A sum of squares for a compass model in a field on an infinite zigzag ladder

Each site has a spin ½ with Pauli matrices X, Y, Z, and a string is a product of these. H is the sum of h over all shifts of the site numbers by multiples of 2. Enclose the ground-state energy per cell, e₀, for
  (a) h = −2X₁X₂ − Z₁Z₃ − Y₂Y₃ − 2Z₂Z₄ − 2Z₁ − 2Z₂
  (b) h = −X₁X₂ − 3Z₁Z₃ − 2Y₂Y₃ − 3Z₂Z₄ − 2X₁ − X₂

Bounds are rounded outwards (lower ones down, upper ones up). Unless stated otherwise, percentages come from the rounded numbers as printed.

(a) Giving each term its own lowest eigenvalue, e₀ ≥ −10. The aim is to write the energy as a constant plus squares A†A, whose means cannot be negative. H is unchanged by shifts. Average the ground state over them, and write ≃ between operators that then have equal means. In A†A, two strings with real coefficients leave a cross term only if they commute, and a relative factor i reverses that. Take
  A₁ = 8 − 2Z₁Z₃ − Y₂Y₃ − 2X₃X₄ − 6Z₃
    A₁² = 109 − 32Z₁Z₃ − 16Y₂Y₃ − 32X₃X₄ − 96Z₃ + 24Z₁ ≃ 109 − 32Z₁Z₃ − 16Y₂Y₃ − 32X₁X₂ − 72Z₁
  A₂ = 8 − 3Z₂Z₄ − 2X₃X₄ − Y₄Y₅ − 5Z₄
    A₂² = 103 − 48Z₂Z₄ − 32X₃X₄ − 16Y₄Y₅ − 80Z₄ + 30Z₂ ≃ 103 − 48Z₂Z₄ − 32X₁X₂ − 16Y₂Y₃ − 50Z₂
Let W = 2A₁² + 3A₂², and compare it with the energy term by term:
operator | coefficient in W | in 80h
X₁X₂ | 2·(−32) + 3·(−32) = −160 | −160
Z₁Z₃ | 2·(−32) = −64 | −80
Y₂Y₃ | 2·(−16) + 3·(−16) = −80 | −80
Z₂Z₄ | 3·(−48) = −144 | −160
Z₁ | 2·(−72) = −144 | −160
Z₂ | 3·(−50) = −150 | −160
1 | 2·109 + 3·103 = 527 | 0
So 80h ≃ W − 527 − 16Z₁Z₃ − 16Z₂Z₄ − 16Z₁ − 10Z₂. As ⟨W⟩ ≥ 0 and no string's mean exceeds 1 in size, e₀ ≥ (−527 − 16 − 16 − 16 − 10)/80 = −117/16 = −7.3125.

For an upper bound, start from the state with Z₁ = Z₂ = 1, repeated every two sites. With c = cos θ and s = sin θ, U = exp(iθG/2) has U†PU = cP + i·sPG if P anticommutes with G. Apply U, with all its repeats, for
  G = Y₁X₂, c₁ = 40/41, s₁ = −9/41
Only products of the fixed strings have nonzero means in the starting state, so ⟨X₁X₂⟩ = −s₁ = 9/41, ⟨Z₁Z₃⟩ = ⟨Z₂Z₄⟩ = c₁² = 1600/1681, ⟨Y₂Y₃⟩ = 0, ⟨Z₁⟩ = ⟨Z₂⟩ = c₁ = 40/41. This gives ⟨h⟩ = −2·(9/41) − 1600/1681 − 2·(1600/1681) − 2·(40/41) − 2·(40/41) ≤ −7.1969.

Hence −7.3125 ≤ e₀ ≤ −7.1969, a gap of 1.6% of the trial energy's depth below the spectrum's mean (at 0). A ring of 12 sites gives −7.248 (uncertified). Of the unrounded lower bound's slack in that ring, in shares rounded to add up, the squares in turn hold 18%, 40%, and the leftover terms 42%.

(b) Term by term, e₀ ≥ −12. Average as before. Take
  A₁ = 6 − 6Z₃Z₅ − Y₄Y₅ − X₅X₆ + 2iZ₁Y₃ + 3iZ₃Y₅ − iZ₁Y₂X₃
    A₁†A₁ = 88 − 72Z₃Z₅ − 12Y₄Y₅ − 12X₅X₆ − 24Z₁X₃Z₅ − 36X₅ − 12Z₁Y₂Y₃Z₅ + 6Z₃Z₅X₆ ≃ 88 − 72Z₁Z₃ − 12Y₂Y₃ − 12X₁X₂ − 24Z₁X₃Z₅ − 36X₁ − 12Z₁Y₂Y₃Z₅ + 6Z₁Z₃X₄
  A₂ = 6 − 5Z₂Z₄ − X₃X₄ − 2Y₄Y₅ − 2X₄
    A₂² = 70 − 60Z₂Z₄ − 12X₃X₄ − 24Y₄Y₅ − 24X₄ + 4X₃ ≃ 70 − 60Z₂Z₄ − 12X₁X₂ − 24Y₂Y₃ − 24X₂ + 4X₁
  A₃ = 8 − 3Y₂Y₃ − X₃X₄ − 4Z₃Z₅ − 8X₃ − 4iZ₁Y₃ + 2iZ₁Y₂X₃
    A₃†A₃ = 174 − 48Y₂Y₃ − 16X₃X₄ − 64Z₃Z₅ − 128X₃ − 76Z₁Z₃ + 16X₄ − 8Z₁Z₃X₄ + 32Z₁X₃Z₅ + 16Z₁Y₂Y₃Z₅ ≃ 174 − 48Y₂Y₃ − 16X₁X₂ − 140Z₁Z₃ − 128X₁ + 16X₂ − 8Z₁Z₃X₄ + 32Z₁X₃Z₅ + 16Z₁Y₂Y₃Z₅
Let W = 4A₁†A₁ + 12A₂² + 3A₃†A₃:
operator | in W | in 240h
X₁X₂ | 4·(−12) + 12·(−12) + 3·(−16) = −240 | −240
Z₁Z₃ | 4·(−72) + 3·(−140) = −708 | −720
Y₂Y₃ | 4·(−12) + 12·(−24) + 3·(−48) = −480 | −480
Z₂Z₄ | 12·(−60) = −720 | −720
X₁ | 4·(−36) + 12·4 + 3·(−128) = −480 | −480
X₂ | 12·(−24) + 3·16 = −240 | −240
Z₁X₃Z₅ | 4·(−24) + 3·32 = 0 | 0
Z₁Y₂Y₃Z₅ | 4·(−12) + 3·16 = 0 | 0
Z₁Z₃X₄ | 4·6 + 3·(−8) = 0 | 0
1 | 4·88 + 12·70 + 3·174 = 1714 | 0
So 240h ≃ W − 1714 − 12Z₁Z₃. Thus e₀ ≥ (−1714 − 12)/240 = −863/120 ≥ −7.1917.

For an upper bound, take the state (unnormalized, with Z = 1 on ↑), repeated every two sites:
  |↑↑⟩ + |↑↓⟩ + 7|↓↑⟩ + |↓↓⟩ on sites 2 and 3, with ⟨X₂⟩ = ⟨X₃⟩ = 4/13, ⟨Z₂⟩ = −12/13, ⟨Z₃⟩ = 12/13, ⟨Y₂Y₃⟩ = 3/13
A term's mean is the product of its parts' means in the blocks. This gives ⟨h⟩ = −(4/13)·(4/13) − 3·(12/13)·(12/13) − 2·(3/13) − 3·(−12/13)·(−12/13) − 2·(4/13) − 4/13 = −1114/169 ≤ −6.5917.

Hence −7.1917 ≤ e₀ ≤ −6.5917, a gap of 9.1% of the trial energy's depth below the spectrum's mean (at 0). A ring of 12 sites gives −6.733. The squares hold 17%, 57%, 24%, and the leftover terms 2%.